The mixture A₂BC in a two-dimensional trap, with Coulomb forces

Two bosons A of mass 1, one particle B of mass 2 and one particle C of mass 2 move in ℝ², each with p²/2m + ½mx² (ħ = ω = 1). A pair at distance r has V = 4.5/r for AA, V = 1.5/r for AB, V = 3/r for AC and V = 1/r for BC. E is the ground-state energy.

Bounds, including those on the pairs' levels, are rounded outwards (lower ones down, upper ones up). The gap and its percentage come from the printed numbers.

The total mass is 2 + 2 + 2 = 6. Post's identity makes H − 1 a sum of pair terms ½wp² + ½kr² + V, with k = mm′/6 and w = (m + m′)²/(6mm′). Bazley's projection certifies their levels.
pair | number | k | w | √(wk) | first order | level ≥
AA | 1 | 1/6 | 2/3 | 0.3333 | 0.3333 + 5.6399 | 2.5363
AB | 2 | 1/3 | 3/4 | 0.5000 | 0.5000 + 2.1708 | 1.7851
AC | 2 | 1/3 | 3/4 | 0.5000 | 0.5000 + 4.3416 | 2.5906
BC | 1 | 2/3 | 2/3 | 0.6667 | 0.6667 + 1.7725 | 1.8648
So E ≥ 1 + 2.5363 + 2 × 1.7851 + 2 × 2.5906 + 1.8648 = 14.1525.

The internal kinetic energy of A₂ can be reshared, since any normalized mix of pᵢ − P/N, pⱼ − P′/N′ and two species' relative momentum is conjugate to r, with P and P′ their total momenta. A share s from N bosons of total mass M gives like pairs w = 4s/M, and n unlike pairs √w = Σ√(s(N − 1)²/Mn) + √((M + M′)²/6MM′n). A gives 0.34 (was 1/3) to AA, 0.32 (was 1/3) to AB and 0.34 (was 1/3) to AC (0.69 s to optimize).
pair | w, rounded down | √(wk) | first order | level ≥
AA | 0.34 × 2 ≥ 0.68000 | 0.3367 | 0.3367 + 5.6121 | 2.5392
AB | [√(0.32 × 1/4) + √(1/3)]² ≥ 0.73993 | 0.4966 | 0.4966 + 2.1782 | 1.7824
AC | [√(0.34 × 1/4) + √(1/3)]² ≥ 0.75498 | 0.5017 | 0.5017 + 4.3344 | 2.5920
BC | 2/3 ≥ 0.66666 | 0.6667 | 0.6667 + 1.7725 | 1.8648
Now E ≥ 1 + 2.5392 + 2 × 1.7824 + 2 × 2.5920 + 1.8648 = 14.1528.

From above take exp(−½Σar²), with a = −0.037 for AA, 0.19 for AB, 0.059 for AC and 0.34 for BC. A pair has ⟨r²⟩ = R and ⟨1/r⟩ = √(π/R), where R is its resistance in a network of conductances a. Modes within A have stiffness −2 × 0.037 + 1 × 0.19 + 1 × 0.059 = 0.175. Energies are rounded up.
pair | R | (1/2)a(1/m + 1/m′) | (1/2)kR | ⟨V⟩ | all such pairs
AA | 2/0.175 ≈ 11.4286 | −0.0370 | 0.9524 | 2.3594 | 3.2748
AB | (1/2)/0.175 + 1/0.4676 ≈ 4.9957 | 0.1425 | 0.8327 | 1.1896 | 4.3296
AC | (1/2)/0.175 + 1/0.297444 ≈ 6.2191 | 0.0443 | 1.0366 | 2.1323 | 6.4264
BC | 1/0.43004 ≈ 2.3254 | 0.1700 | 0.7752 | 1.1624 | 2.1076
With the centre of mass, E ≤ 17.1384.

So 14.1528 ≤ E ≤ 17.1384. The gap 2.9856 is 29% of the trial state's Σ|⟨V⟩| = 10.2, and resharing gained little. Gaussians of the unrounded widths overshoot the reshared levels by totals of 0.8024 for AA, 0.6279 for AB, 1.2752 for AC and 0.2161 for BC, leaving 0.0640 for the trial state's extra kinetic energy and rounding.

Scaling every V gives:
V for AB | A's share to AB | Post | reshared | upper
0.3/r | 0.34 | 7.064 | 7.064 | 7.505
6/r | 0.33 | 30.322 | 30.322 | 40.479